Local-energy lower bounds in the M = 0⁺ sector of charges −2, −1, +2 with masses 1, 4, 6 in a plane

Particles 1, 2 and 3 have charges −2, −1, +2 and masses 1, 4, 6, and move in a continuous plane, with 1/r potentials. With ħ = 1,
H = p₁²/2 + p₂²/8 + p₃²/12 − 4/r₁ − 2/r₂ + 2/r₁₂,
where r₁ and r₂ are measured from particle 3 and p₃ = −p₁ − p₂.
The M = 0⁺ sector has angular momentum 0 and even parity under reflection. Its continuum starts at E∞ = −192/7, the 1s energy of the pair (1, 3), whose reduced mass is 6/7. Bound the bottom E₁ of its spectrum from below without knowing any higher level, with gaps relative to |E∞|.

Bounds and the final range are rounded outwards (lower ends down, upper ends up). Gaps come from the printed numbers.

Barta's inequality. Take φ = exp(−S), which needn't be normalizable. Writing ψ = φf gives ⟨H⟩ = ∫ |φ|² Σᵢ|∇ᵢf|²/(2mᵢ) + ⟨Hφ/φ⟩, so E₁ is at least the infimum of the local energy Hφ/φ = V + Σᵢ(ΔᵢS − |∇ᵢS|²)/(2mᵢ). The poles of the potential V cancel if S's slope in each distance is exactly that pair's reduced mass times its attraction, divided by ½ (in a plane), here (6/7) × 4/0.5, 2.4 × 2/0.5 and −0.8 × 2/0.5. That gives S₀ = (48/7)r₁ + 9.6r₂ − 3.2r₁₂ and, with θᵢ the angle at particle i,
Hφ/φ = −1856/35 + (768/35) cos θ₁ + 7.68 cos θ₂ − (384/35) cos θ₃.
This is least on a straight line, since a stationary triangle would need all three cosines' coefficients to share a strict sign. With particle 1, 2 or 3 in the middle it is −13696/175, −8704/175 or −2176/175, so E₁ ≥ −13696/175. Dropping the repulsion and p₃² gives −64, which is better. From above, 126 Hylleraas terms give E₁ ≤ −30.920.

Cubic corrections. Take S = S₀ + P/(ℓ² + r₁² + r₂²) with ℓ = 0.3, where the cubic P leaves those slopes unchanged wherever two particles meet. Hφ/φ is concave in P, so the best P solves a convex problem. Its terms were dropped one at a time, always the one least missed on a sample of triangles. The table admits them in the reverse order, and gives the best bound so far:
term added | E₁ ≥ | gap/|E∞|
r₁₂² | −13696/175 | 1.7
r₂(r₁² − r₁₂²) | −62.7 | 1.2
r₁³ | −54.8 | 0.87
r₂³ | −54.2 | 0.85
r₁₂³ | −52.5 | 0.79
r₁(r₂² − r₁₂²) | −50.8 | 0.72
[r₁r₂(r₁ + r₂ − r₁₂) + r₁₂(r₁² + r₂²)/2] | −48.6 | 0.64
r₁² | −48.1 | 0.63
r₂² | −47.6 | 0.61
r₁₂(r₁² − r₂²) | −47.4 | 0.60
With all the terms, ℓ = 0.02 gives −55.1, ℓ = 0.06 gives −51.4, ℓ = 0.1 gives −49.5 and ℓ = 0.7 gives −52.8.

Certificates. Clearing denominators turns Hφ/φ − E into a polynomial of degree 11, and its Bernstein coefficients are checked to be nonnegative on boxes of size and shape that cover all triangles, however large. With P's coefficients rounded, which can cost a little,
P = 0.57r₁₂² − 2.6r₂(r₁² − r₁₂²) proves E₁ ≥ −62.7;
P = 0.98r₁₂² − 1.7r₁³ − 1.3r₂(r₁² − r₁₂²) proves E₁ ≥ −55.2;
P = 0.277r₁² + 0.553r₂² + 1.01r₁₂² − 3.83r₁³ − 5.87r₂³ − 2.97r₁₂³ − 3.35r₁(r₂² − r₁₂²) − 4.54r₂(r₁² − r₁₂²) + 3.36[r₁r₂(r₁ + r₂ − r₁₂) + r₁₂(r₁² + r₂²)/2] proves E₁ ≥ −47.7. On a few triangles, the local energy of S₀ compares as follows with that for the last P, whose three parts use the unrounded slopes:
r₁, r₂, r₁₂ | Hφ/φ for S₀ | S's three slopes | V | terms linear in S | quadratic term | Hφ/φ
0.1, 0.2, 0.3 | −12 | 6.52, 7.68, 0.848 | −43.33 | 36.09 | −36.32 | −43.56
0.1, 0.5, 0.4 | −78 | 6.53, 3.05, 1.76 | −39 | 39 | −22 | −22
0.1, 0.5, 0.6 | −12 | 7.14, 3.76, 0.798 | −41 | 40 | −35 | −36
0.2, 0.1, 0.1 | −50 | 4.60, 8.93, −0.668 | −20.0 | 27.4 | −34.5 | −27.1
0.2, 1, 1 | −44 | 7.06, 3.01, 0.875 | −20 | 19 | −33 | −34
0.4, 0.5, 0.1 | −78 | 5.39, 5.07, −1.50 | 6 | 7 | −34 | −21
0.5, 0.2, 0.4 | −42 | 2.21, 8.54, 1.01 | −13 | 9 | −22 | −26
0.6, 0.8, 1 | −34 | 4.76, 4.43, 0.893 | −7.167 | −0.059 | −21.115 | −28.341

What holds the cubic bound down at ℓ = 0.3. The dual optimum (uncertified) is a distribution over the triangles where Hφ/φ is least. Each row merges nearby triangles and shows the heaviest:
weight | r₁, r₂, r₁₂
41% | 0.163, 0.223, 0.343
25% | 0.0623, 0.0623, ≈ 0 (flat)
14% | 0.173, ≈ 0, 0.173 (flat)
10% | infinitely large, as 1.00 : 1.00 : ≈ 0 (flat)
7% | infinitely large, as ≈ 0 : 1.00 : 1.00 (flat)
3% | ≈ 0, 0.193, 0.193 (flat)
< 1% | all others

Higher degrees. Take S = S₀ + P/(ℓ² + r₁² + r₂²)ⁿ, with P of degree 2n + 1 and ℓ from a coarse scan:
n | coefficients | ℓ | E₁ ≥ | gap/|E∞| | seconds
1 | 10 | 0.3 | −47.4 | 0.60 | 1
2 | 40 | 0.2 | −33.78 | 0.10 | 6
3 | 98 | 0.2 | −31.56 | 0.023 | 40
So −31.56 ≤ E₁ ≤ −30.920. The binding energy lies between 3.491 and 4.132.